IMS localization for one electron and a row of nuclei

(a) One electron has H = −∇² − Σ2Zᵢ/rᵢ in Rydberg units, with fixed charges Z = (1, 3, 1) on a line at x = (0, 6, 9). Enclose its lowest energy E₀, without the nuclei's repulsion.
(b) As in (a), with x = (0, 8, 12).
(c) As in (a), with x = (0, 32, 48).

Bounds are rounded outwards (lower ones down, upper ones up), and each ramp's cost is rounded up. Percentage gaps come from the rounded numbers as printed.

(a) Sharing the kinetic energy in proportion to the charges gives the united atom's energy. The united atom gives E₀ ≥ −(1 + 3 + 1)² = −25. To use the distances, write H = ΣJHJ − Σ|∇J|² for cut-offs J on overlapping slabs, with ΣJ² = 1. A cosine ramp of width w costs π²/(4w²) < 5/(2w²), and a slab pays for its narrower ramp. With the kinetic energy a slab's own nucleus gives at least −Z², and each other one at least −2Z over its distance from the slab.

With the ramps on [4, 21/4] and [27/4, 8], the slabs give
  around x = 0: −1 − 8 − 8/15 − 8/5 = −167/15 > −11.14
  around x = 6: −9 − 1/2 − 2 − 8/5 = −131/10 = −13.1
  around x = 9: −1 − 8/27 − 8 − 8/5 = −1471/135 > −10.90
and E₀ is at least the least of these.

The 1s state of charge Z has ⟨1/r⟩ = 1/R − (1/R + Z)e^(−2ZR) about a point at distance R. The 1s state at x = 6 gives E₀ ≤ −9 − 1/3 + 19e^(−36)/3 − 2/3 + 20e^(−18)/3 < −9.99.

So −13.10 ≤ E₀ ≤ −9.99, a gap of 31% of the upper bound's size.

(b) The united atom gives E₀ ≥ −(1 + 3 + 1)² = −25.

With the ramps on [11/2, 7] and [9, 21/2], the slabs give
  around x = 0: −1 − 6 − 2/5 − 10/9 = −383/45 > −8.52
  around x = 8: −9 − 4/11 − 4/3 − 10/9 = −1169/99 > −11.81
  around x = 12: −1 − 2/9 − 6 − 10/9 = −25/3 > −8.34
and E₀ is at least the least of these.

The 1s state at x = 8 gives E₀ ≤ −9 − 1/4 + 25e^(−48)/4 − 1/2 + 13e^(−24)/2 < −9.74.

So −11.81 ≤ E₀ ≤ −9.74, a gap of 21% of the upper bound's size.

(c) The united atom gives E₀ ≥ −(1 + 3 + 1)² = −25.

With the ramps on [25, 31] and [33, 39], the slabs give
  around x = 0: −1 − 6 − 2/17 − 5/72 = −8797/1224 > −7.188
  around x = 32: −9 − 2/25 − 2/9 − 5/72 = −5623/600 > −9.372
  around x = 48: −1 − 2/33 − 6 − 5/72 = −5647/792 > −7.131
and E₀ is at least the least of these.

The 1s state at x = 32 gives E₀ ≤ −9 − 1/16 + 97e^(−192)/16 − 1/8 + 49e^(−96)/8 < −9.187.

So −9.372 ≤ E₀ ≤ −9.187, a gap of 2.0% of the upper bound's size.